One qubit and two modes with transverse coupling

With Pauli matrices X, Y, Z and untruncated oscillators a and b, in units of a's quantum,
H = 1.5Z + a†a + b†b + X(a + a†) + 0.8X(b + b†).
Bound the ground energy E from below, by sums of squares and by constraints on the ground state's moments.

Bounds are rounded outwards (lower ones down, upper ones up). Gaps and percentages come from the printed numbers, unless stated otherwise.

H is real and commutes with Z(−1)^(a†a + b†b). A Ritz state with up to 16 quanta gives E ≤ −2.13600, which is S ≈ 0.636 below the uncoupled level at −1.500. Dropping the squares A†A with A = X + a and A†A with A = 0.8X + b leaves −1.64 + 1.5Z, so E ≥ −3.1400, a gap of 1.6 S.

Any other squares A†A may be dropped too, if what remains acts on the qubit alone. Letting A combine a, a†, b, b† and qubit operators of the same symmetry gives −2.3086, closing 83% of that gap. Further terms in A, the best pair first:
Za and Za†: −2.2150, 92% closed (in their place, the pair with Zb would reach about −2.2346).
Zb and Zb†: −2.1936, 94% closed.

Pruned and rounded, such a certificate is H = R + Σ Qᵢⱼvᵢ†vⱼ, with Q positive semidefinite and given by its lower triangle:
v = (X, iY, a, a†, b, b†, Za, Za†, Zb),
Q = [1.036; −0.787, 1.032; 0.354, −0.092, 0.445; 0.089, −0.085, −0.008, 0.024; 0.314, −0.088, −0.019, −0.001, 0.466; 0.177, −0.175, 0.002, 0.04, 0, 0.071; −0.14, 0.41, 0.037, −0.004, 0.033, −0.018, 0.471; −0.147, 0.147, 0.004, −0.037, 0.009, −0.064, 0.008, 0.06; −0.087, 0.309, 0.031, 0.009, 0, 0, −0.021, −0.001, 0.463].
Expanding reproduces H's terms with oscillators, for example:
Xa: 0.354 + 0.089 + 0.41 + 0.147 = 1
Xb: 0.314 + 0.177 + 0.309 = 0.8
a†a: 0.445 + 0.024 + 0.471 + 0.06 = 1
b†b: 0.466 + 0.071 + 0.463 = 1
iYa: 0.14 − 0.147 + 0.092 − 0.085 = 0
iYb: 0.087 + 0.088 − 0.175 = 0
a²: −0.008 + 0.008 = 0
ab: 0.002 − 0.001 − 0.001 = 0
b†a: −0.019 + 0.04 − 0.021 = 0
Za²: 0.004 − 0.004 = 0
What remains is R = −2.223, so E ≥ −2.223. This short version closes 91% of the first gap.

Allowing every A that is linear in the oscillators is the same as minimizing ⟨H⟩ over moments of degree 2 with all ⟨A†A⟩ ≥ 0, and gives −2.1936. An eigenstate also has ⟨[H, O]⟩ = 0, which that optimum violates. Of the most violated cases, these four gain most, with shares from unrounded bounds:
[H, Xa] = −1 − Xa + 3iYa has the mean 0.13. Imposed alone, it closes 14% of what is left.
[H, Xb] = −0.8 − Xb + 3iYb has the mean 0.10. Imposed alone, it closes 7.5% of what is left.
[H, iYa] = −Z + 3Xa − iYa − 2(Za² + Za†a) − 1.6(Zab + Zb†a) has the mean 0.13. Imposed alone, it closes 1.0% of what is left.
[H, iYb] = −0.8Z + 3Xb − iYb − 2(Zab + Za†b) − 1.6(Zb² + Zb†b) has the mean 0.10. Imposed alone, it closes under 1% of what is left.
A ground state has ⟨O†[H, O]⟩ ≥ 0 as well, since O cannot lower its energy. The cases that limit the fourth moments are
O = a²: ⟨2Xa†²a + 2a†²a²⟩ ≤ 0.
O = ab: ⟨0.8Xa†b†a + Xa†b†b + 2a†b†ab⟩ ≤ 0.
O = b²: ⟨1.6Xb†²b + 2b†²b²⟩ ≤ 0.

In the table O runs over the products whose commutator fits the degree, and ⟨Oᵢ†[H, Oⱼ]⟩ is a positive matrix.
constraints | moments | lower bound | gap/S | time
degree 2: squares | 17 | −2.1936 | 0.091 | 10 ms
and [H, O] | 17 | −2.1454 | 0.015 | 10 ms
and O†[H, O] | 17 | −2.1454 | 0.015 | 30 ms
degree 4: squares alone | 75 | −2.1936 | 0.091 | 50 ms
and O†[H, O] for O = a², ab, b² | 75 | −2.1432 | 0.011 | 40 ms
and [H, O] | 75 | −2.1378 | 0.0028 | 40 ms
and O†[H, O] | 75 | −2.13628 | 4.4e-4 | 90 ms
Squares of degree 4 alone gain nothing, as their quartic terms cannot cancel. The solver's residuals are bounded with the ground state's ‖aᵏψ‖ ≤ 1 and ‖bᵏψ‖ ≤ 0.8ᵏ, which follow from taking those powers for O. Maximizing ⟨H⟩ under the last row's constraints gives E ≤ −2.1317 with no trial state.

With ⟨H⟩ held below the Ritz bound, the sixth row encloses these moments of the equal mixture of ground states:
moment | first row's optimum (uncertified) | proved
⟨Z⟩ | −0.583 | [−0.63, −0.61]
⟨Xa⟩ | −0.691 | [−0.61, −0.58]
⟨Xb⟩ | −0.553 | [−0.49, −0.47]
⟨a²⟩ | 0.691 | [0.58, 0.61]
⟨a†a⟩ | 0.578 | [0.44, 0.48]
⟨b†b⟩ | 0.370 | [0.28, 0.31]